Weighted clusters for the spin-1/2 XXZ model on the bond-decorated body-centred cubic lattice, Δ = 0.5

Spins 1/2 sit on the infinite body-centred cubic lattice with an extra site on every bond. Its 3D cell has five sites (A, B1 to B4), and B1(0,0,−1) is B1 shifted by (0,0,−1) cells. Each cell's eight bonds are equivalent, with J = 1: A–B1, A–B1(0,0,−1), A–B2, A–B2(1,0,0), A–B3, A–B3(−1,−1,−1), A–B4, A–B4(0,1,0).
H = Σ J (SˣᵢSˣⱼ + SʸᵢSʸⱼ + Δ SᶻᵢSᶻⱼ) counts each bond once, with Δ = 0.5 and ħ = 1. Bound the ground-state energy per site, e.

Bounds are rounded outwards (lower ones down, upper ones up). Gaps and percentages come from the printed numbers.

Let t be the mean of ⟨SˣSˣ + SʸSʸ⟩ over the bonds and z that of ⟨SᶻSᶻ⟩ over the bonds. Then e = 1.6 t + 0.8 z. One bond splits by its total Sᶻ, with levels −0.625, 0.375, 0.125. Term by term, e ≥ −(8/5) × 0.625 = −1.0000.

Any state bounds e from above. These repeat a unit along the given cell vectors, perhaps with commuting or disjoint gates on top, so that interval arithmetic can evaluate them on the infinite lattice.
optimized unit | repeated by | e ≤
five unentangled spins | (1,0,0) (0,1,0) (0,0,1) | −0.4 + 10⁻⁶
five spins with 8 commuting gates exp(−iθSᶻSᶻ), one a bond, in local axes | (1,0,0) (0,1,0) (0,0,1) | −0.4535
one 15-site cluster | (1,1,−1) (1,0,1) (0,1,1) | −0.4322
one 10-site cluster joined by two 4-site gates | (1,1,2) (1,0,0) (0,1,0) | −0.4506

For Anderson's cluster bound, spread one cell's total couplings, 8 for t and 4 for z, over the matching terms in a cluster, to make an operator W. Averaged over its symmetry copies, ⟨W⟩ = 5e in the ground state, so e ≥ λ/5 for its lowest eigenvalue λ. The weights can be tuned, and other terms added with weights that cancel over equivalent places, since neither changes that average. These are six of 44 clusters tried with tuned weights, each the best trade-off of bound and simplicity in its size range, except V, picked as a weaker contrast:
I, A with four of its eight neighbours: A, B1(0,0,−1), B2, B3, B4
II, A with six of its eight neighbours: A, B2, B3, B4, B2(1,0,0), B4(0,1,0), B3(−1,−1,−1)
III, A with its eight neighbours: A, B1, B2, B3, B4, B1(0,0,−1), B2(1,0,0), B4(0,1,0), B3(−1,−1,−1)
IV, A with its eight neighbours and two further sites: A, B1(0,0,−1), B1, B2, B3, B4, B2(1,0,0), B4(0,1,0), B3(−1,−1,−1), A(0,0,1), A(0,0,−1)
V, a dodecagon: A, B2, A(−1,0,0), B1(−1,0,0), A(−1,0,1), B4(−1,0,1), A(−1,−1,1), B2(0,−1,1), A(0,−1,1), B1(0,−1,0), A(0,−1,0), B4
VI, A with its eight neighbours and four further sites: A, B1(0,0,−1), B1, B2, B3, B4, B2(1,0,0), B4(0,1,0), B3(−1,−1,−1), A(0,0,1), A(−1,0,0), A(0,−1,0), A(1,1,1)

The table has certified lower bounds on e, with the number of free weights in brackets. The gap is from a row's best bound to the best trial state's energy, relative to that energy's magnitude, 0.4535.
cluster | sites | bonds | equal weights | tuned weights | added pair terms | added four-site terms | gap | seconds
I | 5 | 4 | −0.5425 | none free | none free | none free | 20% | <0.1
II | 7 | 6 | −0.4965 | none free | none free | none free | 9.5% | <0.1
III | 9 | 8 | −0.4730 | none free | none free | none free | 4.3% | 0.2
IV | 11 | 10 | −0.5261 | −0.4708 (4) | −0.4705 (10) | −0.4704 (107) | 3.7% | 3
V | 12 | 12 | −0.6077 | none free | none free | none free | 34% | 1
VI | 13 | 12 | −0.5622 | −0.4694 (10) | −0.4688 (34) | not run | 3.4% | 4
On VI, tuned weights close 85% of the gap from −0.5622 and added pair terms 0.55%. The 11 sites of IV beat the 12 of V by 0.1373.

Number the sites of IV from 1 to 11. Each row's terms share its weight evenly.
for | terms | equal weight | mean in a ground state of that W | tuned weight
t | 1–2, 1–3 | 1.6 | −0.158 | 2.5
t | 1–4, 1–5, 1–6, 1–7, 1–8, 1–9 | 4.8 | −0.282 | 5
t | 2–11, 3–10 | 1.6 | −0.461 | 0.5
z | 1–2, 1–3 | 0.8 | −0.027 | 0.5
z | 1–4, 1–5, 1–6, 1–7, 1–8, 1–9 | 2.4 | −0.040 | 3.7
z | 2–11, 3–10 | 0.8 | −0.213 | −0.2
Equal weights let t be −0.461 on 2–11 but −0.158 on the equivalent 1–2. Tuning gives these two terms the weights 0.25 and 1.3, and both means become −0.277 in a mixture of the tuned W's lowest states. For total Sᶻ = 1/2, 3/2, 5/2, 7/2, 9/2, W's lowest levels are −2.3542, −2.3142, −2.2253, −2.0683, −1.8042, and no other sector goes below the least of them. With these rounded weights, interval Cholesky factorization proves W ≥ −2.3543, so e ≥ −0.4709. The table's −0.4708 comes from a separate certificate, with the weights tuned to seven decimals.

The best lower bound is the table's entry for VI with added pair terms, whose certificate isn't printed. So −0.4688 ≤ e ≤ −0.4535, which is 0.0535 to 0.0688 below the unentangled state's −0.4. Quantum Monte Carlo on 1080 sites at temperature 1/40 gives an uncertified −0.4554 ± 0.0001, 88% of the way from the lower bound to the upper.
uncertified mean | optimum of cluster VI | best trial state | difference × coefficient in e
t | −0.2752 | −0.2635 | 0.0187
z | −0.0356 | −0.0398 | −0.0034
The last column adds up to 0.0153, which is cluster VI's gap.

Retuning cluster IV, without added terms, at other values of Δ gives these bounds, beside its uncertified means:
Δ | e ≥ | t | z
−0.1 | −0.4391 | −0.28 | −0.03
0.1 | −0.4493 | −0.28 | −0.03
0.3 | −0.4598 | −0.28 | −0.03
0.7 | −0.4822 | −0.28 | −0.04
0.9 | −0.4939 | −0.28 | −0.04
1.3 | −0.5972 | −0.10 | −0.21
Used as a trial state at another Δ, the original ground state has energy e + (1.6 z)(Δ − 0.5), which can't be below that row's bound. Since e ≤ −0.4535, Δ = 0.9 gives z ≥ (−0.4939 + 0.4535)/0.64 ≥ −0.064 and Δ = −0.1 gives z ≤ (−0.4391 + 0.4535)/(−0.96) ≤ −0.015.